Raising a lower bound with T1 and T2 operators, a few at a time: 6 electrons in 5 orbitals of the formamidinium ion with its N1–C and C–N3 bonds stretched to 2.15 Å, with one electron removed

The formamidinium ion (CH₅N₂⁺, SMILES NC=[NH2+], with its heavy atoms numbered from the left), with its N1–C and C–N3 bonds stretched from 1.30 to 2.15 Å. Bond lengths in Å: N1–H5 1.01. We keep 6 electrons in 5 atom-centred combinations of RHF/6-31G orbitals, and freeze the other 18. They are 1 = sp(N1→H5), 2 = s(H5), 3 = p(N1), 4 = p(N3), 5 = p(C).

Let a_p and b_p remove an up and a down electron from orbital p, and E_pq = a_p†a_q + b_p†b_q. Then H = Σ h_pq E_pq + ½ Σ (pq|rs) (E_pq E_rs − δ_qr E_ps) is defined by these rounded integrals, with h_pq = h_qp and (pq|rs) = (qp|rs) = (rs|pq). Any others are set to zero. That can drop small repulsion integrals, apart from their mean field, which we add to h. With that and the rounding, this H is only a model of the active space. Energies are in millihartree.
h11 = −3116, h22 = −2096, h33 = −2659, h44 = −1809, h55 = −1562, h12 = −453, h34 = 2, h35 = −14, h45 = −22
(11|11) = 949, (11|22) = 523, (11|33) = 683, (11|44) = 131, (11|55) = 228, (22|22) = 776, (22|33) = 399, (22|44) = 111, (22|55) = 182, (33|33) = 666, (33|44) = 136, (33|55) = 231, (44|44) = 666, (44|55) = 231, (55|55) = 607
(12|12) = 13, (13|13) = 86, (23|23) = 7
(11|12) = 2, (11|35) = −8, (11|45) = −2, (22|12) = 23, (22|35) = −2, (33|12) = −6, (33|35) = −6, (33|45) = −2, (44|35) = −2, (44|45) = −6, (55|35) = −8, (55|45) = −8
(13|15) = −2, (13|23) = 8

Here we take one electron away, and keep the same orbitals and geometry.

E₀ is the lowest energy of this finite-basis H for 5 electrons with total spin 1/2. ⟨H⟩ is linear in the moments γ_pq = ⟨E_pq⟩ and Γ(pq|rs) = ⟨E_pq E_rs⟩ − δ_qr γ_ps, the spin-free one- and two-electron reduced density matrices (RDMs). As H is real, we can take the state to be real, with γ_pq = γ_qp and Γ(pq|rs) = Γ(rs|pq) = Γ(qp|sr). Minimizing ⟨H⟩ over all values of the moments that meet a chosen set of necessary conditions is a semidefinite program, and gives a lower bound (the variational 2-RDM method, or bootstrap).

Our operators are the excitations E_pq, the triplet excitations M_pq = √6 b_p†a_q, the singlet pairs S_pq = b_q a_p + b_p a_q, the triplet pairs T_pq = √6 a_q a_p, the hole pairs S† and T†, and c_p = √2 a_p and c†. The square roots only clear fractions. Averaging a state over all directions of its spin leaves γ and Γ unchanged, so we always do so, for trial states too. Then γ and Γ determine the averages of our operators' products, through ⟨a_p†a_q⟩ = γ_pq/2, ⟨a_p†b_r†b_s a_q⟩ = [2Γ(pq|rs) + Γ(ps|rq)]/6 and ⟨a_p†a_r†a_s a_q⟩ = [Γ(pq|rs) − Γ(ps|rq)]/6, and the same with a and b exchanged.

The N-representability conditions that we impose are:
- Sum rules, two for the number of electrons and one for the total spin: Σ γ_pp = 5, Σ_r Γ(pq|rr) = 4γ_pq and Σ Γ(pq|qp) = −4.
- The square O†O has ⟨O†O⟩ ≥ 0 for every real combination O of the operators in a chosen basis, so that their moment matrix ⟨A†B⟩ is positive semidefinite. It has a block for each type of operator, and the constant 1 counts as type E. Complete blocks give the P (S, T), Q (S†, T†) and G (E, M) conditions.

For a cubic operator O, the three-body terms cancel in the anticommutator {O†, O} = O†O + OO†, which we take as its square. So ⟨{O†, O}⟩ ≥ 0 is one more condition on the same moments (Erdahl). Cubic operators in the basis get blocks of their own, with entries ⟨{A†, B}⟩. The blocks Ec and Ma hold the products E_pq c_r (spin 1/2) and M_pq a_r (spin 3/2), and if complete they give the T2 condition. Sc and Ta hold S_pq c_r (spin 1/2) and T_pq a_r (spin 3/2), and give T1. Not all are independent, as S_pq c_r + S_qr c_p + S_rp c_q = 0.

This H is small enough to diagonalize, so we do that first. To make a trial state, we take the main kets of the exact lowest state, and optimize and round their amplitudes. This trial state, which we don't normalize, gives an upper bound. In its kets, pq creates the singlet pair a_p†b_q† + a_q†b_p†, pp creates a_p†b_p†, and a lone p creates a_p†.
ψ = 500|11 44 3⟩ + 335|12 44 3⟩ + 209|11 45 3⟩ − 171|11 33 4⟩ + 147|22 44 3⟩ + 142|12 45 3⟩ − 135|12 33 4⟩ − 74|22 33 4⟩ + 64|22 45 3⟩ + 58|11 34 5⟩ + 38|12 34 5⟩ + 28|11 44 5⟩ + 23|13 44 2⟩ + 18|22 34 5⟩ + 15|12 44 5⟩ + 13|11 55 3⟩ − 12|11 55 4⟩ + 9|13 45 2⟩ − 8|11 33 5⟩ + 8|12 55 3⟩ − 7|12 55 4⟩ − 6|12 33 5⟩ + 6|22 44 5⟩ + 4|22 55 3⟩ − 3|22 33 5⟩ − 3|22 55 4⟩
Its energy is U ≈ −9435.872. The orbitals hold 1.46, 0.54, 1.10, 1.70 and 0.20 electrons. By the gap we mean U minus the lower bound, and by a gain or loss a rise or fall of the lower bound. We also use E₀ to judge our progress and decide when to stop.

We start with every linear and quadratic operator in the basis. The bound is then −9439.73.

At each step we look for single operators or small groups that would rule out the current minimizer, and shortlist them, mainly by cheap estimates that use ψ. We try each candidate by solving again, and keep the one that raises the bound most per operator. Those that we show or work through are picked afterwards: the winner, and a sample that favours large gains and violations. Choices are made before rounding, and ties or very near ties are broken arbitrarily. Gains, losses and computed bounds follow from the rounded gaps, so a very small gain or loss shows as zero. Moments, matrix entries, weights and other diagnostics are each rounded from unrounded values, so they can disagree in the last digits, or show as zero when small. Numbers are computed in floating point unless they are called proved. Proved bounds are rounded outwards, and the windows between them come from the printed numbers. By the minimizer we mean the optimal moments, taken near their analytic centre if they aren't unique.

In tables, O combines the new operators, and perhaps some already in the basis, so that its square has a negative average at the minimizer.

Steps 1 to 3, showing only what we keep:
step | gap | add | O | ⟨{O†, O}⟩ | in ψ | gain
1 | 3.86 | T12a3 | T12a3 | −0.027 | 0 | 1.24
2 | 2.621 | S12c3, S13c2 | S13c2 + 0.44 S12c3 | −0.011 | 0.0009 | 1.106
3 | 1.515 | S22c1 | S22c1 | −0.0025 | 0 | 0.113

If a square averages to −v at the minimizer, forcing it up to zero should raise the bound by about kv²/2, where k is its stiffness. A new operator often gains more than that, since it allows other squares too. One extra solve gives the stiffness of every square: 1/k = gᵀ(∇²Φ)⁻¹g, where g is the gradient of that average with respect to the independent moments, and Φ = −μ Σ log det is the interior-point solver's barrier, summed over the blocks and scalar inequalities, at the central path's point with μ = gap/200.

Step 4. The gap is 1.402. We try 45 candidates, and show 11.
(a) The minimizer has Γ(44|44) = 1.35 (1.40 in ψ). For A = S44c2, B = S44c1 and C = S45c2,
⟨{A†, A}⟩ = 8 − 4γ22 − 8γ44 + 4Γ(22|44) + 4Γ(44|44) = 1.400
⟨{A†, B}⟩ = −4γ12 + 4Γ(12|44) = 2.401, ⟨{B†, B}⟩ = 8 − 4γ11 − 8γ44 + 4Γ(11|44) + 4Γ(44|44) = 4.01
⟨{A†, C}⟩ = −4γ45 + 2Γ(22|45) + 4Γ(44|45) = 0.47, ⟨{B†, C}⟩ = 2Γ(12|45) = 0.93, ⟨{C†, C}⟩ = 4 − 2γ22 − 2γ44 − 2γ55 + Γ(22|44) + Γ(22|55) + 2Γ(44|55) + 2Γ(45|54) = 0.90
So O = A − 0.6B + 0.1C has ⟨{O†, O}⟩ = −0.046, against 0.041 in ψ.
Adding S44c1, S44c2 and S45c2 would give the enlarged matrix the lowest eigenvalue −0.035, whose eigenvector's square has stiffness 170, which suggests a gain of 0.10. They gain 0.051, and separately they gain 0.001, 0.001 and 0.000.
(b) The minimizer has γ22 = 0.548 (0.543 in ψ). For A = S22c1 and B = S35c1,
⟨{A†, A}⟩ = 8 − 4γ11 − 8γ22 + 4Γ(11|22) + 4Γ(22|22) = 0
⟨{A†, B}⟩ = 4Γ(23|25) = −0.027, ⟨{B†, B}⟩ = 4 − 2γ11 − 2γ33 − 2γ55 + Γ(11|33) + Γ(11|55) + 2Γ(33|55) + 2Γ(35|53) = 0.79
So O = A + 0.03B has ⟨{O†, O}⟩ = −0.00091, against 0.00069 in ψ.
Adding S35c1 would give eigenvalue −0.00089 and stiffness 61000, so we expect 0.024. It gains 0.036.
(c) The minimizer has γ22 = 0.548 (0.543 in ψ). For A = S22c1 and B = S33c1,
⟨{A†, A}⟩ = 8 − 4γ11 − 8γ22 + 4Γ(11|22) + 4Γ(22|22) = 0
⟨{A†, B}⟩ = 4Γ(23|23) = −0.045, ⟨{B†, B}⟩ = 8 − 4γ11 − 8γ33 + 4Γ(11|33) + 4Γ(33|33) = 0.63
So O = A + 0.1B has ⟨{O†, O}⟩ = −0.0027, against 0.0055 in ψ.
Adding S33c1 would give eigenvalue −0.0031 and stiffness 22000, so we expect 0.11. It gains 0.134.
Gains from other candidates: E51c2 and E52c1 → 0.024; M31a2 → 0.002; S13c5 → 0.022; S14c5, S44c1 and S44c2 → 0.053; S33c2 → 0.110; S44c1 and S44c2 → 0.038; T12a5 → 0.008; T34a5 → 0.031.
We keep S33c1, which takes three electrons from sp(N1→H5) and p(N1).

The dual solution is a certificate: it writes ⟨H⟩ as the bound plus nonnegative terms, such as weighted squares. A term's slack is its value in ψ, so the slacks add up to the gap and show where the bound, or ψ, falls short. In a tight certificate, an operator's square can therefore have a large weight only if the operator nearly annihilates ψ. A certificate's split into squares isn't unique, so squares that we quote in different places can come from different splits.

Step 5. The gap is 1.268. We try 43 candidates, and show 8.
Slack in each block or other part of the certificate, leaving out any that rounds to zero: E 0.42, M 0.11, S 0.08, S† 0.26, T† 0.21, Sc 0.19.
Terms with most slack, taking at most one from each block: the square of E22 + 0.87 E12 + 0.62 E44 − 1.47 + … with weight 152 has 0.23; the square of S13† + 0.52 S23† + 0.04 S25† + 0.04 S15† + … with weight 36 has 0.16; the square of S13c2 + 0.44 S12c3 with weight 191 has 0.15.
(a) The minimizer has Γ(22|33) = 0.627 (0.610 in ψ) and Γ(11|33) = 1.604 (1.591 in ψ). For A = M31a2,
⟨{A†, A}⟩ = 3γ33 + Γ(11|22) − 2Γ(11|33) − Γ(12|21) − Γ(13|31) − 2Γ(22|33) − Γ(23|32) = −0.00037
So O = A has ⟨{O†, O}⟩ = −0.00037, against 0 in ψ.
Adding M31a2 would give eigenvalue −0.00037 and stiffness 7100, so we expect less than 0.001. It gains 0.001.
(b) The minimizer has γ22 = 0.547 (0.543 in ψ). For A = S22c1 and B = S11c2,
⟨{A†, A}⟩ = 8 − 4γ11 − 8γ22 + 4Γ(11|22) + 4Γ(22|22) = 0.0005
⟨{A†, B}⟩ = 4γ12 − 4Γ(11|12) − 4Γ(12|22) = −0.0031, ⟨{B†, B}⟩ = 8 − 8γ11 − 4γ22 + 4Γ(11|11) + 4Γ(11|22) = 0.0028
So O = A + 0.7B has ⟨{O†, O}⟩ = −0.0025, against 0 in ψ.
Adding S11c2 would give eigenvalue −0.0023 and stiffness 18000, so we expect 0.048. It gains 0.086.
Gains from other candidates: E51c2 and E52c1 → 0.025; S33c5 → 0.003; S44c1 and S44c2 → 0.043; S44c1, S44c2 and S45c2 → 0.060; T12a5 → 0.010; T34a5 → 0.032.
We keep S11c2, which takes three electrons from sp(N1→H5) and s(H5). The new certificate has S11c2 in the square of S22c1 + 0.62 S11c2 + 0.03 S33c1, with weight 52.

Step 6. The gap is 1.182. We try 36 candidates, and show 4.
Gains from some candidates: M11a3 and M22a3 → 0.097; S44c1 and S44c2 → 0.041; T12a4 → 0.014; T34a5 → 0.019.
A larger group can help where its members can't. So when progress is slow, we may also add many of a block's operators at once, and repeatedly drop those that the certificate needs least. Of the groups along the way that are small enough for one step (never over 14) and keep over 15% of the gain that the pruning starts with, we take the one that gains most per operator. Blocks that are hardly violated or lack fewer than four operators are left out. A dash means that the operators added gain too little to be worth pruning, or that pruning left no such group. In block Ec the pruning starts from only 64 of the missing operators.
block | lowest eigenvalue if complete | missing operators | gain from all | group left by pruning | its gain | per operator
Ec | −0.027 | 125 | 0.760 | E11c1, E11c2, E12c2, E21c1, E21c2, E31c2, E32c1, E33c2, E34c2, E43c2, E44c2, E51c2, E52c1, E55c2 | 0.202 | 0.014
Ma | −0.019 | 50 | 0.273 | M11a3, M22a3 | 0.097 | 0.049
Sc | −0.042 | 45 | 0.438 | S14c2, S15c2, S25c1 | 0.070 | 0.023
Ta | −0.0068 | 9 | 0.040 | – | – | –
We keep M11a3 and M22a3.

Step 7. The gap is 1.085. We try 50 candidates, and show 6.
Gains from some candidates: E51c2 and E52c1 → 0.030; S14c5, S44c1 and S44c2 → 0.068; S33c5 → 0.007; S44c1 and S44c2 → 0.051; S44c1, S44c2 and S45c2 → 0.068; T34a5 → 0.041.
We again add many operators at once and prune them. In block Ec the pruning starts from only 64 of the missing operators.
block | lowest eigenvalue if complete | missing operators | gain from all | group left by pruning | its gain | per operator
Ec | −0.027 | 125 | 0.663 | E14c4, E24c4 | 0.031 | 0.016
Ma | −0.021 | 48 | 0.176 | M43a5, M53a4, M53a5 | 0.040 | 0.013
Sc | −0.042 | 45 | 0.398 | S14c2, S44c1, S44c2 | 0.078 | 0.026
Ta | −0.0091 | 9 | 0.073 | – | – | –
We keep T34a5, which takes three electrons from p(N1), p(N3) and p(C).

Step 8. The gap is 1.044. We try 68 candidates, and show 7.
(a) The minimizer has γ33 = 1.116 (1.101 in ψ) and Γ(13|31) = −0.849 (−0.836 in ψ; coefficient 86 in ⟨H⟩, counting every term with this moment). For A = S13c2, B = S12c3, C = S15c2 and D = S22c5,
⟨{A†, A}⟩ = 4 − 2γ11 − 2γ22 − 2γ33 + Γ(11|22) + 2Γ(11|33) + 2Γ(13|31) + Γ(22|33) = 0.35827
⟨{A†, B}⟩ = −2 + γ11 + γ22 + γ33 − Γ(11|22) − Γ(11|33) − Γ(12|21) − Γ(13|31) + Γ(23|32) = −0.80116, ⟨{B†, B}⟩ = 4 − 2γ11 − 2γ22 − 2γ33 + 2Γ(11|22) + Γ(11|33) + 2Γ(12|21) + Γ(22|33) = 1.7916
⟨{A†, C}⟩ = −2γ35 + 2Γ(11|35) + 2Γ(13|51) + Γ(22|35) = 0.0185, ⟨{B†, C}⟩ = γ35 − Γ(11|35) − Γ(13|51) + Γ(23|52) = −0.0168, ⟨{C†, C}⟩ = 4 − 2γ11 − 2γ22 − 2γ55 + Γ(11|22) + 2Γ(11|55) + 2Γ(15|51) + Γ(22|55) = 0.454
⟨{A†, D}⟩ = −2Γ(12|35) − 2Γ(15|32) = −0.137, ⟨{B†, D}⟩ = 2Γ(12|35) = 0.323, ⟨{C†, D}⟩ = 2γ12 − 2Γ(12|22) − 2Γ(12|55) − 2Γ(15|52) = 1.173, ⟨{D†, D}⟩ = 8 − 8γ22 − 4γ55 + 4Γ(22|22) + 4Γ(22|55) = 3.66
So O = A + 0.44B − 0.12C + 0.04D has ⟨{O†, O}⟩ = −0.0010, against 0.00074 in ψ.
Adding S15c2 and S22c5 would give eigenvalue −0.00090 and stiffness 50000, so we expect 0.020. They gain 0.054, and separately they gain 0.024 and 0.001.
(b) The minimizer has Γ(44|44) = 1.36 (1.40 in ψ). For A = S44c2, B = S44c1 and C = S45c2,
⟨{A†, A}⟩ = 8 − 4γ22 − 8γ44 + 4Γ(22|44) + 4Γ(44|44) = 1.407
⟨{A†, B}⟩ = −4γ12 + 4Γ(12|44) = 2.414, ⟨{B†, B}⟩ = 8 − 4γ11 − 8γ44 + 4Γ(11|44) + 4Γ(44|44) = 4.03
⟨{A†, C}⟩ = −4γ45 + 2Γ(22|45) + 4Γ(44|45) = 0.47, ⟨{B†, C}⟩ = 2Γ(12|45) = 0.93, ⟨{C†, C}⟩ = 4 − 2γ22 − 2γ44 − 2γ55 + Γ(22|44) + Γ(22|55) + 2Γ(44|55) + 2Γ(45|54) = 0.90
So O = A − 0.6B + 0.1C has ⟨{O†, O}⟩ = −0.048, against 0.041 in ψ.
Adding S44c1, S44c2 and S45c2 would give eigenvalue −0.036 and stiffness 170, so we expect 0.11. They gain 0.073, though none of them helps alone.
Gains from other candidates: M31a2 → 0.006; M43a5 and M53a5 → 0.006; M53a5 → 0.003; S44c1 and S44c2 → 0.052; T12a4 → 0.015.
We keep S15c2 and S22c5. The new certificate has S22c5 in the square of S13c2 + 0.45 S12c3 + 0.007 S22c5 + …, with weight 234.

Step 9. The gap is 0.990. We try 59 candidates, and show 10.
(a) The minimizer has Γ(44|44) = 1.363 (1.396 in ψ). For A = S44c2, B = S44c1 and C = S45c2,
⟨{A†, A}⟩ = 8 − 4γ22 − 8γ44 + 4Γ(22|44) + 4Γ(44|44) = 1.410
⟨{A†, B}⟩ = −4γ12 + 4Γ(12|44) = 2.421, ⟨{B†, B}⟩ = 8 − 4γ11 − 8γ44 + 4Γ(11|44) + 4Γ(44|44) = 4.04
⟨{A†, C}⟩ = −4γ45 + 2Γ(22|45) + 4Γ(44|45) = 0.47, ⟨{B†, C}⟩ = 2Γ(12|45) = 0.94, ⟨{C†, C}⟩ = 4 − 2γ22 − 2γ44 − 2γ55 + Γ(22|44) + Γ(22|55) + 2Γ(44|55) + 2Γ(45|54) = 0.90
So O = A − 0.6B + 0.1C has ⟨{O†, O}⟩ = −0.051, against 0.041 in ψ.
Adding S44c1, S44c2 and S45c2 would give eigenvalue −0.036 and stiffness 150, so we expect 0.10. They gain 0.069, though none of them helps alone.
(b) The minimizer has Γ(22|33) = 0.625 (0.610 in ψ) and Γ(12|21) = 0.4449 (0.4422 in ψ; coefficient 13 in ⟨H⟩). For A = M22a3, B = M11a3 and C = M51a2,
⟨{A†, A}⟩ = 3γ22 − 3Γ(22|22) − Γ(22|33) − 2Γ(23|32) = 1.2518
⟨{A†, B}⟩ = −Γ(11|22) − 2Γ(12|21) = −1.3408, ⟨{B†, B}⟩ = 3γ11 − 3Γ(11|11) − Γ(11|33) − 2Γ(13|31) = 1.4362
⟨{A†, C}⟩ = 2Γ(13|25) + Γ(15|23) = 0.0063, ⟨{B†, C}⟩ = −Γ(13|25) − 2Γ(15|23) = −0.0097, ⟨{C†, C}⟩ = 3γ55 + Γ(11|22) − 2Γ(11|55) − Γ(12|21) − Γ(15|51) − 2Γ(22|55) − Γ(25|52) = 0.0044
So O = A + 0.94B + 0.5C has ⟨{O†, O}⟩ = −0.0016, against 0.0015 in ψ.
Adding M51a2 would give eigenvalue −0.00078 and stiffness 6700, so we expect 0.002. It gains 0.005.
(c) The minimizer has Γ(44|44) = 1.363 (1.396 in ψ). For A = S44c2 and B = S44c1,
⟨{A†, A}⟩ = 8 − 4γ22 − 8γ44 + 4Γ(22|44) + 4Γ(44|44) = 1.410
⟨{A†, B}⟩ = −4γ12 + 4Γ(12|44) = 2.421, ⟨{B†, B}⟩ = 8 − 4γ11 − 8γ44 + 4Γ(11|44) + 4Γ(44|44) = 4.04
So O = A − 0.6B has ⟨{O†, O}⟩ = −0.041, against 0.046 in ψ.
Adding S44c1 and S44c2 would give eigenvalue −0.030 and stiffness 150, so we expect 0.068. They gain 0.049, though neither helps alone.
Gains from other candidates: M12a3 and M21a3 → 0.026; S14c5, S44c1 and S44c2 → 0.066; S33c5, S34c5 and S35c4 → 0.061; S33c5 and S35c4 → 0.018; S34c1 → 0.001; S34c5 and S35c4 → 0.046; T12a4 → 0.012.
We keep S44c1 and S44c2. To see why S44c2 and S44c1 go together, note that S44c2|12 44 3⟩ = S44c1|11 44 3⟩. These kets have amplitudes 335 and 500 in ψ, so they cancel in S44c2 − 0.67 S44c1. Its square averages to 0.072 in ψ, against 1.5 for S44c2 alone. The new certificate has S44c1 in the square of S44c2 − 0.59 S44c1 − 0.28 S11c2 − 0.13 S22c1 + …, with weight 2.3.

Step 10. The gap is 0.941. We try 67 candidates, and show 12.
Terms with most slack: the square of E22 + 0.75 E12 + 0.46 E44 − 1.52 + … with weight 221 has 0.20; the square of S13† + 0.53 S23† + 0.13 S15† + 0.1 S25† + … with weight 37 has 0.17.
(a) The minimizer has Γ(44|44) = 1.365 (1.396 in ψ). For A = S44c2, B = S44c1 and C = S45c2,
⟨{A†, A}⟩ = 8 − 4γ22 − 8γ44 + 4Γ(22|44) + 4Γ(44|44) = 1.4233
⟨{A†, B}⟩ = −4γ12 + 4Γ(12|44) = 2.3957, ⟨{B†, B}⟩ = 8 − 4γ11 − 8γ44 + 4Γ(11|44) + 4Γ(44|44) = 4.033
⟨{A†, C}⟩ = −4γ45 + 2Γ(22|45) + 4Γ(44|45) = 0.474, ⟨{B†, C}⟩ = 2Γ(12|45) = 0.930, ⟨{C†, C}⟩ = 4 − 2γ22 − 2γ44 − 2γ55 + Γ(22|44) + Γ(22|55) + 2Γ(44|55) + 2Γ(45|54) = 0.89
So O = A − 0.6B + 0.1C has ⟨{O†, O}⟩ = −0.0076, against 0.041 in ψ.
Adding S45c2 would give eigenvalue −0.0065 and stiffness 2100, so we expect 0.044. It gains 0.020.
(b) The minimizer has Γ(44|44) = 1.365 (1.396 in ψ). For A = S44c2, B = S44c1 and C = S14c5,
⟨{A†, A}⟩ = 8 − 4γ22 − 8γ44 + 4Γ(22|44) + 4Γ(44|44) = 1.4233
⟨{A†, B}⟩ = −4γ12 + 4Γ(12|44) = 2.3957, ⟨{B†, B}⟩ = 8 − 4γ11 − 8γ44 + 4Γ(11|44) + 4Γ(44|44) = 4.033
⟨{A†, C}⟩ = 2Γ(14|52) = −0.463, ⟨{B†, C}⟩ = 2γ45 + 2Γ(14|51) − 2Γ(44|45) = −0.723, ⟨{C†, C}⟩ = 4 − 2γ11 − 2γ44 − 2γ55 + 2Γ(11|44) + Γ(11|55) + 2Γ(14|41) + Γ(44|55) = 0.29
So O = A − 0.56B + 0.2C has ⟨{O†, O}⟩ = −0.0068, against 0.039 in ψ.
Adding S14c5 would give eigenvalue −0.0053 and stiffness 2600, so we expect 0.037. It gains 0.017.
(c) The minimizer has γ33 = 1.113 (1.101 in ψ). For A = T34a5 and B = T12a4,
⟨{A†, A}⟩ = 6 − 3γ33 − 3γ44 − 3γ55 + Γ(33|44) + Γ(33|55) − Γ(34|43) − Γ(35|53) + Γ(44|55) − Γ(45|54) = 0
⟨{A†, B}⟩ = −Γ(13|25) + Γ(15|23) = 0.0022, ⟨{B†, B}⟩ = 6 − 3γ11 − 3γ22 − 3γ44 + Γ(11|22) + Γ(11|44) − Γ(12|21) − Γ(14|41) + Γ(22|44) − Γ(24|42) = 0.0032
So O = A − 0.5B has ⟨{O†, O}⟩ = −0.0014, against 0.00075 in ψ.
Adding T12a4 would give eigenvalue −0.0016 and stiffness 3200, so we expect 0.004. It gains 0.007.
Gains from other candidates: M12a3 and M21a3 → 0.031; M31a2, M41a2 and M51a2 → 0.014; S25c1 → 0.005; S33c5, S34c5 and S35c4 → 0.080; S33c5, S45c3 and S55c3 → 0.025; S33c5 and S55c3 → 0.020; S34c2 → 0.004; S35c2 → 0.004; S45c1 → 0.020.
We keep S33c5, S34c5 and S35c4. Note that S34c5|11 45 3⟩ = S35c4|11 45 3⟩ and S34c5|11 34 5⟩ = −2 S35c4|11 45 3⟩. In ψ, |11 45 3⟩ and |11 34 5⟩ have amplitudes 209 and 58, so they cancel in S34c5 − 0.44 S35c4. Its square averages to 0.0035 in ψ, against 0.049 for S34c5 alone. The new certificate has S35c4 in the square of S13c2 + 0.64 S34c5 + 0.45 S12c3 − 0.24 S35c4 + …, with weight 21.

Step 11. The gap is 0.861. We try 69 candidates, and show 11.
Slack by part: E 0.29, M 0.04, S 0.01, S† 0.25, Ma 0.02, Sc 0.25.
(a) The minimizer has γ33 = 1.112 (1.101 in ψ). For A = T12a5 and B = T34a5,
⟨{A†, A}⟩ = 6 − 3γ11 − 3γ22 − 3γ55 + Γ(11|22) + Γ(11|55) − Γ(12|21) − Γ(15|51) + Γ(22|55) − Γ(25|52) = 0.0000
⟨{A†, B}⟩ = Γ(13|24) − Γ(14|23) = 0.0012, ⟨{B†, B}⟩ = 6 − 3γ33 − 3γ44 − 3γ55 + Γ(33|44) + Γ(33|55) − Γ(34|43) − Γ(35|53) + Γ(44|55) − Γ(45|54) = 0
So O = A − B has ⟨{O†, O}⟩ = −0.0024, against 0.0030 in ψ.
Adding T12a5 would give eigenvalue −0.0013 and stiffness 1600, so we expect 0.001. It gains 0.002.
(b) The minimizer has γ33 = 1.112 (1.101 in ψ). For A = S34c5, B = S35c4 and C = S11c5,
⟨{A†, A}⟩ = 4 − 2γ33 − 2γ44 − 2γ55 + 2Γ(33|44) + Γ(33|55) + 2Γ(34|43) + Γ(44|55) = 0.043199
⟨{A†, B}⟩ = −2 + γ33 + γ44 + γ55 − Γ(33|44) − Γ(33|55) − Γ(34|43) − Γ(35|53) + Γ(45|54) = 0.13485, ⟨{B†, B}⟩ = 4 − 2γ33 − 2γ44 − 2γ55 + Γ(33|44) + 2Γ(33|55) + 2Γ(35|53) + Γ(44|55) = 0.42139
⟨{A†, C}⟩ = 4Γ(13|14) = −0.0079, ⟨{B†, C}⟩ = −2Γ(13|14) = 0.004, ⟨{C†, C}⟩ = 8 − 8γ11 − 4γ55 + 4Γ(11|11) + 4Γ(11|55) = 0.76
So O = A − 0.32B + 0.01C has ⟨{O†, O}⟩ = −0.000062, against 0.00058 in ψ.
Adding S11c5 would give eigenvalue −0.00078 and stiffness 6000, so we expect 0.002. It gains 0.006.
(c) The minimizer has γ33 = 1.112 (1.101 in ψ) and Γ(44|44) = 1.370 (1.396 in ψ). For A = S33c5, B = S44c5 and C = S35c4,
⟨{A†, A}⟩ = 8 − 8γ33 − 4γ55 + 4Γ(33|33) + 4Γ(33|55) = 0.0077
⟨{A†, B}⟩ = 4Γ(34|34) = −0.0058, ⟨{B†, B}⟩ = 8 − 8γ44 − 4γ55 + 4Γ(44|44) + 4Γ(44|55) = 0.0083
⟨{A†, C}⟩ = 2γ34 − 2Γ(33|34) + 2Γ(35|54) = 0.0566, ⟨{B†, C}⟩ = 2γ34 − 2Γ(34|44) − 2Γ(34|55) − 2Γ(35|54) = −0.0571, ⟨{C†, C}⟩ = 4 − 2γ33 − 2γ44 − 2γ55 + Γ(33|44) + 2Γ(33|55) + 2Γ(35|53) + Γ(44|55) = 0.421
So O = A − 0.9B − 0.25C has ⟨{O†, O}⟩ = −0.0028, against 0.00017 in ψ.
Adding S44c5 would give eigenvalue −0.0018 and stiffness 8600, so we expect 0.014. It gains 0.018.
Gains from other candidates: E41c2 and E42c1 → 0.002; M21a4, M21a5 and M22a5 → 0.014; S14c5 → 0.015; S14c5 and S25c4 → 0.025; S45c1 → 0.016; S45c2 → 0.017; S55c3 → 0.009; T12a4 → 0.002.
We keep S44c5, which takes three electrons from p(N3) and p(C).

Step 12. The gap is 0.843. We try 69 candidates, and show 8.
The off-diagonal moments that lower the minimizer's energy most, relative to ψ, are Γ(13|31) = −0.845 (−0.836 in ψ; coefficient 86 in ⟨H⟩), γ35 = 0.198 (0.188 in ψ; coefficient −28 in ⟨H⟩) and Γ(11|35) = 0.283 (0.268 in ψ; coefficient −16 in ⟨H⟩).
add | lowest eigenvector of the enlarged matrix | eigenvalue −v | eigenvector's square in ψ | k | kv²/2 | gain
E41c2, E42c1 | 0.7 E42c1 − 0.7 E41c2 | −0.0045 | 0.0030 | 260 | 0.003 | 0.002
M12a3, M21a3 | 0.7 M11a3 + 0.6 M22a3 + 0.1 M12a3 + 0.1 M21a3 | −0.00040 | 0.00011 | 83000 | 0.007 | 0.014
S11c5, S14c2, S24c1 | 0.7 S14c2 − 0.7 S24c1 + 0.2 S34c5 + 0.1 S11c5 + … | −0.0054 | 0.0023 | 240 | 0.003 | 0.023
S34c2 | 0.8 S44c2 − 0.5 S44c1 + 0.1 S34c2 − 0.1 S33c1 + … | −0.0012 | 0.032 | 1900 | 0.001 | 0.002
S45c1 | 0.9 S44c2 − 0.5 S44c1 − 0.1 S45c1 + … | −0.0052 | 0.029 | 1700 | 0.023 | 0.015
S45c2 | 0.8 S44c2 − 0.5 S44c1 + 0.09 S45c2 + … | −0.0056 | 0.030 | 1600 | 0.025 | 0.016
S55c3 | 0.9 S44c5 + 0.3 S34c5 + 0.2 S33c5 − 0.04 S55c3 + … | −0.00046 | 0.00016 | 29000 | 0.003 | 0.004
T12a5 | 0.8 T12a5 − 0.5 T34a5 + 0.09 T12a3 | −0.0013 | 0.0021 | 1300 | 0.001 | 0.001
We keep S45c2, which takes three electrons from s(H5), p(N3) and p(C).

Step 13. The gap is 0.827. We try 69 candidates, and show 6.
Gains from some candidates: E41c1, E42c1 and E42c2 → 0.000; M31a2 → 0.011; S11c4, S22c4 and S24c1 → 0.007; S13c4 → 0.002; S13c5 and S23c4 → 0.003; S44c3 → 0.004.
We again add many operators at once and prune them. In block Ec the pruning starts from only 64 of the missing operators.
block | lowest eigenvalue if complete | missing operators | gain from all | group left by pruning | its gain | per operator
Ec | −0.013 | 125 | 0.450 | E11c2, E12c1, E12c2, E33c1, E33c2, E43c2, E44c1, E44c2, E45c2, E55c1, E55c2 | 0.064 | 0.0058
Ma | −0.010 | 48 | 0.053 | M12a3, M21a3, M31a2, M34a5, M43a5, M51a2, M53a4, M53a5, M54a5 | 0.030 | 0.0033
Sc | −0.015 | 36 | 0.155 | S11c3, S14c2, S22c3, S24c1, S25c4, S33c2, S34c2, S35c1, S35c2, S44c3, S45c1, S55c2, S55c3, S55c4 | 0.121 | 0.0086
Ta | −0.0011 | 8 | 0.004 | – | – | –
We keep M31a2, which takes two electrons from sp(N1→H5) and s(H5) and puts one into p(N1).

Step 14. The gap is 0.816. We try 67 candidates, and show 11.
(a) The minimizer has Γ(22|33) = 0.621 (0.610 in ψ) and Γ(11|33) = 1.599 (1.591 in ψ). For A = M22a3, B = M11a3, C = M31a2 and D = M41a2,
⟨{A†, A}⟩ = 3γ22 − 3Γ(22|22) − Γ(22|33) − 2Γ(23|32) = 1.25171
⟨{A†, B}⟩ = −Γ(11|22) − 2Γ(12|21) = −1.33976, ⟨{B†, B}⟩ = 3γ11 − 3Γ(11|11) − Γ(11|33) − 2Γ(13|31) = 1.43423
⟨{A†, C}⟩ = 3Γ(13|23) = 0.00446, ⟨{B†, C}⟩ = −3Γ(13|23) = −0.00446, ⟨{C†, C}⟩ = 3γ33 + Γ(11|22) − 2Γ(11|33) − Γ(12|21) − Γ(13|31) − 2Γ(22|33) − Γ(23|32) = 0.0004
⟨{A†, D}⟩ = 2Γ(13|24) + Γ(14|23) = 0.00584, ⟨{B†, D}⟩ = −Γ(13|24) − 2Γ(14|23) = −0.0044, ⟨{C†, D}⟩ = 3γ34 − 2Γ(11|34) − Γ(13|41) − 2Γ(22|34) − Γ(23|42) = −0.0008, ⟨{D†, D}⟩ = 3γ44 + Γ(11|22) − 2Γ(11|44) − Γ(12|21) − Γ(14|41) − 2Γ(22|44) − Γ(24|42) = 0.0055
So O = A + 0.93B − 0.8C − 0.4D has ⟨{O†, O}⟩ = −0.0011, against 0.0014 in ψ.
Adding M41a2 would give eigenvalue −0.00037 and stiffness 13000, so we expect 0.001. It gains 0.002.
(b) The minimizer has γ44 = 1.687 (1.697 in ψ) and Γ(14|42) = −0.737 (−0.740 in ψ; coefficient 0 in ⟨H⟩). For A = E41c1, B = E42c1 and C = E42c2,
⟨{A†, A}⟩ = γ44 + Γ(11|11) − Γ(11|44) = 0.222
⟨{A†, B}⟩ = Γ(11|12) + Γ(14|42) = −0.0669, ⟨{B†, B}⟩ = 2γ44 + Γ(11|22) − Γ(11|44) + 2Γ(24|42) = 0.441
⟨{A†, C}⟩ = Γ(12|12) = 0.3077, ⟨{B†, C}⟩ = Γ(12|22) − Γ(12|44) − Γ(14|42) = −0.5367, ⟨{C†, C}⟩ = γ44 + Γ(22|22) − Γ(22|44) = 0.880
So O = A − B − C has ⟨{O†, O}⟩ = −0.012, against 0.0085 in ψ.
Adding E41c1, E42c1 and E42c2 would give eigenvalue −0.0045 and stiffness 430, so we expect 0.004. They gain 0.000.
Gains from other candidates: M12a3 and M21a3 → 0.007; M12a3, M21a3 and M53a5 → 0.008; M51a2 → 0.001; S11c4, S14c2 and S24c1 → 0.009; S11c4, S22c4 and S24c1 → 0.007; S23c4 → 0.001; S33c4 → 0.011; S44c3 → 0.013; T12a5 → 0.001.
We keep S44c3, which takes three electrons from p(N1) and p(N3). Note that S44c5|11 44 5⟩ = S44c3|11 44 3⟩. These kets have amplitudes 28 and 500 in ψ, so they cancel in S44c5 − 0.056 S44c3. Its square averages to 0.0011 in ψ, against 0.0082 for S44c5 alone. The new certificate has S44c3 in the square of S44c5 + 0.21 S13c2 + 0.17 S33c5 − 0.04 S44c3 + …, with weight 30.

Step 15. The gap is 0.803. We try 69 candidates, and show 9.
(a) The minimizer has γ33 = 1.109 (1.101 in ψ). For A = S34c5, B = S44c3 and C = S55c3,
⟨{A†, A}⟩ = 4 − 2γ33 − 2γ44 − 2γ55 + 2Γ(33|44) + Γ(33|55) + 2Γ(34|43) + Γ(44|55) = 0.04516
⟨{A†, B}⟩ = 2γ45 + 2Γ(34|53) − 2Γ(44|45) = −0.2438, ⟨{B†, B}⟩ = 8 − 4γ33 − 8γ44 + 4Γ(33|44) + 4Γ(44|44) = 2.751
⟨{A†, C}⟩ = 2γ45 − 2Γ(33|45) − 2Γ(34|53) − 2Γ(45|55) = 0.2438, ⟨{B†, C}⟩ = 4Γ(45|45) = 0.142, ⟨{C†, C}⟩ = 8 − 4γ33 − 8γ55 + 4Γ(33|55) + 4Γ(55|55) = 2.751
So O = A + 0.09B − 0.09C has ⟨{O†, O}⟩ = −0.00034, against 0.00033 in ψ.
Adding S55c3 would give eigenvalue −0.00079 and stiffness 5700, so we expect 0.002. It gains 0.016.
(b) The minimizer has γ44 = 1.689 (1.697 in ψ) and Γ(14|42) = −0.7372 (−0.7403 in ψ; coefficient 0 in ⟨H⟩). For A = E41c1, B = E42c1 and C = E42c2,
⟨{A†, A}⟩ = γ44 + Γ(11|11) − Γ(11|44) = 0.222
⟨{A†, B}⟩ = Γ(11|12) + Γ(14|42) = −0.0675, ⟨{B†, B}⟩ = 2γ44 + Γ(11|22) − Γ(11|44) + 2Γ(24|42) = 0.444
⟨{A†, C}⟩ = Γ(12|12) = 0.3076, ⟨{B†, C}⟩ = Γ(12|22) − Γ(12|44) − Γ(14|42) = −0.5371, ⟨{C†, C}⟩ = γ44 + Γ(22|22) − Γ(22|44) = 0.881
So O = A − B − 0.95C has ⟨{O†, O}⟩ = −0.0088, against 0.0067 in ψ.
Adding E41c1, E42c1 and E42c2 would give eigenvalue −0.0033 and stiffness 440, so we expect 0.002. They gain 0.001.
(c) The minimizer has γ33 = 1.109 (1.101 in ψ). For A = T34a5 and B = T12a5,
⟨{A†, A}⟩ = 6 − 3γ33 − 3γ44 − 3γ55 + Γ(33|44) + Γ(33|55) − Γ(34|43) − Γ(35|53) + Γ(44|55) − Γ(45|54) = 0
⟨{A†, B}⟩ = Γ(13|24) − Γ(14|23) = 0.0019, ⟨{B†, B}⟩ = 6 − 3γ11 − 3γ22 − 3γ55 + Γ(11|22) + Γ(11|55) − Γ(12|21) − Γ(15|51) + Γ(22|55) − Γ(25|52) = 0.0006
So O = A − 0.9B has ⟨{O†, O}⟩ = −0.0029, against 0.0024 in ψ.
Adding T12a5 would give eigenvalue −0.0017 and stiffness 1600, so we expect 0.002. It gains 0.003.
Gains from other candidates: S11c4, S14c2 and S24c1 → 0.010; S11c4, S22c4 and S24c1 → 0.009; S11c5 → 0.010; S33c4 → 0.008; S35c1 and S35c2 → 0.014; T12a4 → 0.004.
We keep S55c3, which takes three electrons from p(N1) and p(C).

At step 11 we also tried adding many operators at once and pruning them, but got no better small group. With 21 operators added, the bound is −9436.659 and the gap is 0.787. We stop here, after trying two more steps and undoing them, because they gain little per operator. The first one's best candidate, S11c4, S15c3, S33c2, S34c2, S35c1, S35c2, S45c1, S55c2 and S55c4, found by adding many operators at once and pruning them, would gain 0.091, which is only 0.010 per operator.

To judge what completing one block would gain, we can add up kv²/2 over the negative eigenvectors that it would have at the last minimizer:
block | lowest eigenvalue | Σ kv²/2 | gain
Ec | −0.015 | 0.30 | 0.451
Ma | −0.0094 | 0.023 | 0.029
Sc | −0.014 | 0.075 | 0.136
Ta | −0.00086 | 0.001 | 0.005
Completing every cubic block would leave a gap of 0.303.

To see which of the first 14 choices still matter, we take each out of the final basis in turn:
operators | gain when added | loss if removed now
T12a3 | 1.24 | 0.014
S12c3, S13c2 | 1.106 | 0.913
S22c1 | 0.113 | 0.027
S33c1 | 0.134 | 0.014
S11c2 | 0.086 | 0.008
M11a3, M22a3 | 0.097 | 0.050
T34a5 | 0.041 | 0.102
S15c2, S22c5 | 0.054 | 0.065
S44c1, S44c2 | 0.049 | 0.070
S33c5, S34c5, S35c4 | 0.080 | 0.083
S44c5 | 0.018 | 0.037
S45c2 | 0.016 | 0.013
M31a2 | 0.011 | 0.024
S44c3 | 0.013 | 0.019

The sum-of-squares certificate for the conditions that we chose, rounded to rational numbers and verified in exact arithmetic, proves E₀ ≥ −9436.660. These are some of its main squares:
weight | operator | slack
254 | E12 + 0.86 E22 − 0.58 E11 − 0.63 + … | 0.11
84 | S11† + 0.87 S12† + 0.27 S22† + 0.23 S33† + … | 0.04
54 | M12 + 0.49 M22 − 0.45 M11 − 0.32 M21 + … | 0.03
195 | S13c2 + 0.45 S12c3 + 0.24 S34c5 + 0.23 S35c4 + … | 0.09
52 | M31a2 − 0.7 M22a3 − 0.66 M11a3 | 0.02
4.3 | S11c2 − 0.52 S44c2 + 0.32 S44c1 − 0.04 S45c2 + … | 0.05
Note that M22a3|12 44 3⟩ = −M11a3|12 44 3⟩ and M22a3|13 44 2⟩ = M11a3|12 44 3⟩. In ψ, |12 44 3⟩ and |13 44 2⟩ have amplitudes 335 and 23, so they cancel in M22a3 + 0.93 M11a3. Its square averages to 0.001 in ψ, against 1.2 for M22a3 alone.

With the trial state, we have proved −9436.660 ≤ E₀ ≤ −9435.871, a window of 0.789. Our earlier diagonalization gave E₀ ≈ −9435.949, so the lower bound is off by 0.711 and the upper by 0.078.